Consistent marginals for the spin-(½, 1) XXZ chain with a field along z

Each cell n ∈ ℤ has spins aₙ and bₙ of lengths ½ and 1 (ħ = 1), and

H = Σₙ [aˣₙbˣₙ + aʸₙbʸₙ + bˣₙaˣₙ₊₁ + bʸₙaʸₙ₊₁ + 3 (aᶻₙbᶻₙ + bᶻₙaᶻₙ₊₁) − aᶻₙ − bᶻₙ].

Bound the ground-state energy per cell, e, by requiring a cluster's density matrix to look translation invariant.

Gaps and percentages come from the printed, rounded numbers, unless stated otherwise.

On the consecutive sites a₁, b₁, a₂, b₂ (written a₁…b₂), sharing each term equally among its copies gives

K = (1/2) (aˣ₁bˣ₁ + aʸ₁bʸ₁ + aˣ₂bˣ₂ + aʸ₂bʸ₂) + bˣ₁aˣ₂ + bʸ₁aʸ₂ + (3/2) (aᶻ₁bᶻ₁ + aᶻ₂bᶻ₂) + 3 bᶻ₁aᶻ₂ − (1/2) (aᶻ₁ + aᶻ₂ + bᶻ₁ + bᶻ₂),

whose translates add up to H. The lowest sectors of K begin at −2.728 for total Sᶻ = −1 (8 states), −2.728 for 0 (10), −3.7284 for 1 (8) and −2.736 for 2 (4). So e ≥ −3.7284 (bounds are verified and rounded outwards). Averaged over translations, the true state has the same reduced density matrix (marginal) on a₁b₁ and a₂b₂, and minimizing ⟨K⟩ under that condition raises the bound to −3.6705. To see what matters, each row below requires one more operator to have the same mean on all its copies in the cluster. Each was picked for its gain and simplicity, from up to 13 tried at that step. Any last rows that gained almost nothing are left out.

operator | copies' means in the previous optimal density matrix | e ≥ | part of the full gain so far
bᶻₙ | 0.914, 0.991 | −3.6843 | 76%
aᶻₙbᶻₙ | −0.484, −0.465 | −3.6712 | 99%

The multipliers of these conditions add terms that cancel between translates. Rounded, they give the certificate

K′ = 0.5 (aˣ₁bˣ₁ + aʸ₁bʸ₁) + 0.5 (aˣ₂bˣ₂ + aʸ₂bʸ₂) + bˣ₁aˣ₂ + bʸ₁aʸ₂ + 0.5 aᶻ₁bᶻ₁ + 2.5 aᶻ₂bᶻ₂ + 3 bᶻ₁aᶻ₂ − 0.5 aᶻ₁ − 0.5 aᶻ₂ − 1.9 bᶻ₁ + 0.9 bᶻ₂.

On |½, 1, ½, −1⟩, |½, 1, −½, 0⟩, |½, 0, ½, 0⟩, |½, 0, −½, 1⟩, |½, −1, ½, 1⟩, |−½, 1, ½, 0⟩, |−½, 1, −½, 1⟩, |−½, 0, ½, 1⟩ the matrix is [[−2.8, 0.25√2, 0, 0, 0, 0, 0, 0], [0.25√2, −3.15, 0.5√2, 0, 0, 0, 0, 0], [0, 0.5√2, −0.5, 0.25√2, 0, 0.25√2, 0, 0], [0, 0, 0.25√2, −0.35, 0.5√2, 0, 0.25√2, 0], [0, 0, 0, 0.5√2, 1.8, 0, 0, 0.25√2], [0, 0, 0.25√2, 0, 0, −0.65, 0.25√2, 0], [0, 0, 0, 0.25√2, 0, 0.25√2, −3.5, 0.5√2], [0, 0, 0, 0, 0.25√2, 0, 0.5√2, 2.15]]. The lowest sectors of K′ begin at −3.641 for total Sᶻ = 0, −3.67122 for 1 and −3.637 for 2. So e ≥ −3.6713. The last row's −3.6712 uses the multipliers before rounding, and the full −3.6705 uses all the conditions, in separate certificates.

On b₁…b₃, equal shares give −3.70253, and equal marginals on b₁a₂b₂ and b₂a₃b₃ give −3.66584.

operator | copies' means in the previous optimal density matrix | e ≥ | part of the full gain so far | lost if only this row is dropped (from unrounded values)
(bᶻₙ)²aᶻₙ₊₁ | −0.471, −0.459 | −3.69994 | 7% | 2%
aᶻₙ(bᶻₙ)² | −0.453, −0.477 | −3.66797 | 94% | 2%
(bᶻₙ)² | 0.976, 0.968, 0.976 | −3.66705 | 97% | 2%
aˣₙbˣₙ + aʸₙbʸₙ | −0.165, −0.169 | −3.66689 | 97% | 0.6%
bˣₙaˣₙ₊₁ + bʸₙaʸₙ₊₁ | −0.170, −0.165 | −3.66666 | 98% | 0.6%

Rounded, the multipliers of these conditions give

K″ = 0.6 (aˣ₂bˣ₂ + aʸ₂bʸ₂) + 0.4 (aˣ₃bˣ₃ + aʸ₃bʸ₃) + 0.4 (bˣ₁aˣ₂ + bʸ₁aʸ₂) + 0.6 (bˣ₂aˣ₃ + bʸ₂aʸ₃) + 1.5 aᶻ₂bᶻ₂ + 1.5 aᶻ₃bᶻ₃ + 1.5 bᶻ₁aᶻ₂ + 1.5 bᶻ₂aᶻ₃ − 0.5 aᶻ₂ − 0.5 aᶻ₃ − 0.35 bᶻ₁ − 0.3 bᶻ₂ − 0.35 bᶻ₃ − 1.35 (bᶻ₁)²aᶻ₂ + 1.35 (bᶻ₂)²aᶻ₃ + 1.35 aᶻ₂(bᶻ₂)² − 1.35 aᶻ₃(bᶻ₃)² + 0.4 (bᶻ₁)² − 0.8 (bᶻ₂)² + 0.4 (bᶻ₃)².

The lowest sectors of K″ begin at −3.650 for total Sᶻ = 0, −3.661 for 1 and −3.666921 for 2. So e ≥ −3.66693. The last row's −3.66666 uses the multipliers before rounding, and the full −3.66584 uses all the conditions, in separate certificates.

Matrix-product states of bond dimension χ give e ≤ −3.66531 (χ = 2), −3.665695 (χ = 4) and −3.665697 (χ = 8 to 32). The best product state found has −3.500000, so the correlation energy is about 0.165697. The table's three lower bounds impose no condition, equal means for the terms of H, and equal marginals. The gap from the third to −3.665697 is given relative to the correlation energy.

best cluster tried of each length | states | no condition | terms of H | marginals | gap | time
b₁a₂b₂ | 18 | −3.737 | −3.737 | −3.737 | 43% | 0.05 s
a₁…b₂ | 36 | −3.7284 | −3.6705 | −3.6705 | 2.9% | 0.09 s
b₁…b₃ | 108 | −3.70253 | −3.66595 | −3.66584 | 0.086% | 0.1 s
a₁…b₃ | 216 | −3.706 | −3.66587 | −3.66584 | 0.086% | 0.2 s
a₁…a₄ | 432 | −3.711 | −3.665731 | −3.665703 | 0.0036% | 0.8 s

Hence −3.665703 ≤ e ≤ −3.665697. The lower bound comes from the marginals on a₁…a₄, by a separate certificate that is not printed.

uncertified mean | optimum on 4 spins | on 7 | trial state
aˣₙbˣₙ + aʸₙbʸₙ | −0.173 | −0.165 | −0.165
bˣₙaˣₙ₊₁ + bʸₙaʸₙ₊₁ | −0.173 | −0.165 | −0.165
aᶻₙbᶻₙ | −0.471 | −0.473 | −0.473
bᶻₙaᶻₙ₊₁ | −0.471 | −0.473 | −0.473
aᶻₙ | −0.469 | −0.472 | −0.472
bᶻₙ | 0.969 | 0.972 | 0.972

The optimum has entropy under 0.01 bits on a₁…b₂ but 0.23 on a₁b₁, a drop that no translation-invariant state can have. On a₁…a₄ the drop is 0.029 bits.

With coefficient g on O = aᶻₙ + bᶻₙ, equal marginals within a₁…a₄ and freshly optimized trial states with χ ≤ 16 give:

g | e ≥ | e ≤ | product state | gap | ⟨O⟩ at the optimum | in the trial state
−0.25 | −3.290703 | −3.290697 | −3.125000 | 0.0036% | 0.500 | 0.500
−0.5 | −3.415703 | −3.415697 | −3.250000 | 0.0036% | 0.500 | 0.500
−1 | −3.665703 | −3.665697 | −3.500000 | 0.0036% | 0.500 | 0.500
−1.5 | −3.915703 | −3.915697 | −3.750000 | 0.0036% | 0.500 | 0.500
−2 | −4.165703 | −4.165697 | −4.000000 | 0.0036% | 0.500 | 0.500